C–H stretches of the methylperoxy radical with 2 quanta

In the methylperoxy radical (SMILES CO[O]), take 3 C–H bonds that share their C atom, and no other motion. With Δrᵢ a bond's extension and Morse parameters a = (1.92, 1.94, 1.94) Å⁻¹, let xᵢ = aᵢΔrᵢ ∈ ℝ, pᵢ = −i∂/∂xᵢ and yᵢ = 1 − exp(−xᵢ). Masses, angles and B3LYP/def2-SVP force constants, rounded, give in cm⁻¹

H = 66.8p₁² + 68.2(p₂² + p₃²) − 3.71(p₁p₂ + p₁p₃) − 3.65p₂p₃ + 37200y₁² + 35700(y₂² + y₃²) + 150(y₁y₂ + y₁y₃) + 280y₂y₃.

With eigenvalues E₀ ≤ E₁ ≤ … counted by multiplicity, enclose the cluster E₄ to E₉, in which the bonds share 2 quanta. All claims are about this model, not about experiment.

Bounds, including derived ones and the highest Ritz value, are rounded outwards (lower ones down, upper ones up), and the fraction paid for each cross term is rounded up. Percentages come from the printed numbers.

Uncoupled, the Morse levels are 3152.751(v + ½) − 66.8(v + ½)² for bond 1 and 3120.731(v + ½) − 68.2(v + ½)² for bonds 2, 3. In products of those states the cluster's diagonal energies are 10551.8 for |200⟩; 10651.0 for |110⟩, |101⟩; 10479.7 for |020⟩, |002⟩; 10616.6 for |011⟩. Moving one quantum gives elements such as ⟨200|H|110⟩ = −51.0, ⟨110|H|101⟩ = −33.3, ⟨110|H|020⟩ = −50.9, ⟨110|H|011⟩ = −37.3 and ⟨020|H|011⟩ = −45.4; for harmonic bonds 1 and 2 with a single quantum it would be −1.855·23.24 + 75/23.24 = −39.9, where 23.24 is the geometric mean of √(37200/66.8) and √(35700/68.2). The eigenvalues of this block are the usual local-mode estimate, and are not bounds.

To count levels, pay for each cross term out of its two squares (2|ab| ≤ a² + b²). That leaves (0.944, 0.945, 0.945) of the pᵢ² terms and (0.994, 0.993, 0.993) of the yᵢ² terms, so H is at least a sum of Morse oscillators with levels 3053.999(v + ½) − 63.0592(v + ½)² for bond 1 and 3023.060(v + ½) − 64.449(v + ½)² for bonds 2, 3. It gives E₄ ≥ 10161.4, which is 258 too low. But it has just 10 states with at most 2 quanta, and the lowest of the others, |003⟩, proves E₁₀ ≥ 12797.8.

That is 2101 above the highest Ritz value in those 10 products, 10696.37, so Temple's inequality, with that Ritz vector's variance, gives E₉ ≥ 10691.24. For the other levels it would divide by spacings inside the cluster. Lehmann's method needs only the outer gap: if (H − λ)(H − 12797.8) is negative on a j-dimensional space, then E_(10−j) > λ. The table gives the distance between Lehmann's and Ritz's bounds before rounding, for three levels and for the widest in the cluster, which is also given relative to the cluster's spread of 276.

quanta in the basis | functions | E₀ | E₄ | E₉ | widest | widest/spread | time
≤ 2 | 10 | 0.068 | 9.4 | 5.1 | 9.4 | 3.4% | 50 ms
≤ 4 | 35 | 0.00057 | 1.4 | 0.64 | 1.4 | 0.51% | 70 ms
≤ 6 | 84 | 1.0×10⁻⁵ | 0.016 | 0.011 | 0.016 | 0.0058% | 200 ms
≤ 8 | 165 | 5.4×10⁻⁷ | 0.00043 | 0.00027 | 0.00043 | 0.00016% | 500 ms

The best enclosures are 4645.54296 ≤ E₀ ≤ 4645.54297 and the following. The last column is the Ritz state's weight on products with all quanta in one bond, uncertified.

level | enclosure | block's eigenvalue | which is | weight
E₄ | [10418.9495, 10418.9500] | 10422.44 | too high | 0.70
E₅ | [10466.4332, 10466.4337] | 10469.06 | too high | 0.95
E₆ | [10517.7490, 10517.7495] | 10520.53 | too high | 0.85
E₇ | [10627.5202, 10627.5207] | 10629.47 | too high | 0.29
E₈ | [10690.1506, 10690.1510] | 10691.91 | too high | 0.16
E₉ | [10694.5226, 10694.5230] | 10696.36 | too high | 0.05

The same calculation encloses the lower clusters. The lowest 3 levels of a cluster span [126.64, 126.65] with 1 quantum and [98.799, 98.800] with 2. So for these C–H bonds the span provably shrinks from 1 to 2 quanta.

Gaps and ratios use the printed bounds unless stated. Intermediate decimals and uncertified values are each rounded from full precision.